An acceptor in a spherical valence band under uniaxial strain

The Luttinger parameters are γ₁ = 1 and γ₂ = γ₃ = 0.4. With spin-3/2 matrices J, in effective atomic units, H = p² − 0.4(p·J)² − 0.25J_z² − 1/r. Enclose E, the lowest level with F_z = L_z + J_z = 3/2 and even parity, in the 3D continuum.

Bounds are rounded outwards (lower ones down, upper ones up), and each ε up to which W ≥ 0 is proved is rounded down. Gaps and percentages come from the printed numbers.

The bands' inverse masses are 0.2 and 1.8. At p = 0 the states J_z = 3/2, 1/2, −1/2, −3/2 have energies −0.5625, −0.0625, −0.0625 and −0.5625, so the lowest edge is E₀ = −0.5625. The kinetic energy is ½p·Gp for a 12×12 matrix G, whose symmetric choice has eigenvalues −0.6 (×4), 1.4 (×6) and 3 (×2). The momenta commute, so 0.8iε_abc J_c can be added to G_ab for free, which makes them 0.2 (×10) and 5 (×2).

The kinetic energy is at least 0.1p², and the sector's lowest Coulomb level has n = 1, so E ≥ −1/(2·0.2·1²) − 0.5625 ≥ −3.063. From above, the trial function e^(−λr) with nℓ, m, spin = 1s, 0, 3/2 has ⟨H⟩ = 0.5λ² − λ − 0.5625, and λ = 1 gives E ≤ −1.062.

To prove E ≥ ε, show that H − ε has no negative eigenvalue. For a share t of the kinetic energy, write H − ε = [t(p² + λ²)/2 − 1/r] + W. The bracket is diagonal in the Sturmians, which are Coulomb functions with the common exponent λ and ⟨1/r⟩ = 1. Its entries are tλn − 1, with n = radial nodes + ℓ + 1, so only the first few are negative. W is a sum of squares ‖Xψ‖². Projecting each Xψ on a few Sturmians can only lower it, and leaves a finite matrix (Bazley–Fox).

Take t = 0.19, λ = 3.9 and ε = −2.008, so that W = ½p·(G − 0.19)p + diag(0.00055, 0.50055, 0.50055, 0.00055). Drop the last term, which is positive. Let c₁ to c₁₀ be ψ's coefficients on (nℓ, m, spin) = (1s, 0, 3/2), (2s, 0, 3/2), (3s, 0, 3/2), (3d, 2, −1/2), (3d, 1, 1/2), (3d, 0, 3/2), (4s, 0, 3/2), (4d, 2, −1/2), (4d, 1, 1/2), (4d, 0, 3/2). The bracket is nonnegative on all others, and on these it gives
  −0.259c₁² + 0.482c₂² + 1.223c₃² + 1.223c₄² + 1.223c₅² + 1.223c₆² + 1.964c₇² + 1.964c₈² + 1.964c₉² + 1.964c₁₀².
Projected on n ≤ 3, the term in p·(G − t)p adds
  1.422(c₁ + (√2/3)c₂ − (√3/3)c₃ + 1.140c₄ − 1.140c₅ + (80√6/243)c₆ − (1/3)c₇ + 0.4656c₈ − 0.4656c₉ + 0.3292c₁₀)²
  + 1.580(c₂ − (√2/2)c₇ + (80/81)c₈ − (80/81)c₉ + (40√2/81)c₁₀)²
  + 0.04651(c₄ − 0.4969c₅ + 0.3514c₆ + (√6/6)c₈ − 0.2029c₉ + 0.1434c₁₀)²
  + 0.03503(c₅ − 0.2347c₆ + (√6/6)c₉ − 0.09583c₁₀)²
  + 0.02728(c₆ + (√6/6)c₁₀)²
  + 0.03876(c₈ − 0.4969c₉ + 0.3514c₁₀)²
  + 0.02919(c₉ − 0.2347c₁₀)²
  + 0.02274(c₁₀)².
The sum has the diagonal 1.16, 2.38, 1.70, 3.12, 3.12, 2.18, 2.91, 3.86, 3.86, 2.92. Eliminating c₁₀ down to c₁ gives the pivots 2.92, 3.26, 2.76, 2.25, 2.07, 2.23, 1.80, 1.32, 0.970, 0.020. With no negative pivots, E ≥ −2.008.

Now every square is projected on n ≤ N + 1 and ℓ ≤ max ℓ + 1. The upper bound is Rayleigh–Ritz's on n ≤ N, with its own λ, and both are checked in interval arithmetic.
N | max ℓ | functions | λ | t | lower | upper | gap/binding | seconds, given λ
1 | 0 | 1 | 4 | 0.18 | −2.01 | −1.06 | 0.80 | 0.1
2 | 1 | 2 | 3.5 | 0.198 | −1.85 | −1.06 | 0.67 | 0.1
3 | 2 | 6 | 3.5 | 0.197 | −1.775 | −1.682 | 0.079 | 0.2
5 | 4 | 18 | 3.5 | 0.195 | −1.758 | −1.734 | 0.020 | 0.2
7 | 5 | 34 | 3.5 | 0.19 | −1.7524 | −1.7429 | 0.0080 | 0.2
10 | 6 | 74 | 3.5 | 0.19 | −1.7493 | −1.7459 | 0.0029 | 0.2
14 | 7 | 122 | 3.5 | 0.19 | −1.74790 | −1.74671 | 0.0010 | 0.3
20 | 8 | 242 | 3.5 | 0.19 | −1.74731 | −1.74688 | 3.6e-4 | 0.5
28 | 10 | 442 | 3.5 | 0.19 | −1.74709 | −1.746936 | 1.3e-4 | 1
36 | 12 | 698 | 3.5 | 0.19 | −1.747016 | −1.746943 | 6.2e-5 | 2
The binding energy obeys 1.184443 ≤ E₀ − E ≤ 1.184516, and relative gaps use its lower end. The earlier lower bounds fall short of the best upper one by 111% (heaviest mass) and 22% (the worked projection).

Keeping only the lowest angular momenta, at N = 20 and the same λ, with t searched afresh:
max ℓ | its weight in ψ at N = 36 (uncertified) | lower | upper
0 | 0.7358 | −1.90 | −1.06
2 | 0.2637 | −1.74753 | −1.7450
4 | 4.9e-4 | −1.74731 | −1.74688
6 | 8.0e-7 | −1.74731 | −1.74688

At N = 20 and λ = 3.5, a small t leaves more Sturmians with tλn < 1, and a large t makes W ≥ 0 fail sooner:
t | 1/(tλ) | W ≥ 0 is proved up to ε = | lower
0.02 | 14.3 | −0.685 | none found
0.05 | 5.71 | −0.869 | −1.7511
0.1 | 2.86 | −1.175 | −1.7484
0.19 | 1.50 | −1.727 | −1.74731

The best Ritz function's moments (uncertified), with the first trial's in brackets, are ⟨1/r⟩ ≈ 2.56 (1.00), ⟨r⟩ ≈ 0.651 (1.50), ⟨p²⟩ ≈ 10.7 (1.00), ⟨J_z⟩ ≈ 1.23 (1.50) and ⟨J_z²⟩ ≈ 1.88 (2.25).

Other levels, bounded the same way:
sector | level | lower | upper | level − E ≥ | ≤
F_z = 1/2, even | 1 | −1.4854 | −1.4851 | 0.2615 | 0.2620
F_z = 3/2, odd | 1 | −1.0025 | −1.0024 | 0.7444 | 0.7447
F_z = 1/2, odd | 1 | −0.8826 | −0.8824 | 0.8643 | 0.8647

The sector's lowest level of H + gJ_z² is concave in g, and its slope is the mean ⟨J_z²⟩. So the chords between lower bounds at ±g and E ≤ −1.746943 enclose that mean.
g | lower at g | lower at −g | mean ≥ | ≤
0.07 | −1.616513 | −1.879306 | 1.863 | 1.891
0.007 | −1.733884 | −1.760166 | 1.865 | 1.889
0.0008 | −1.745514 | −1.748518 | 1.78 | 1.97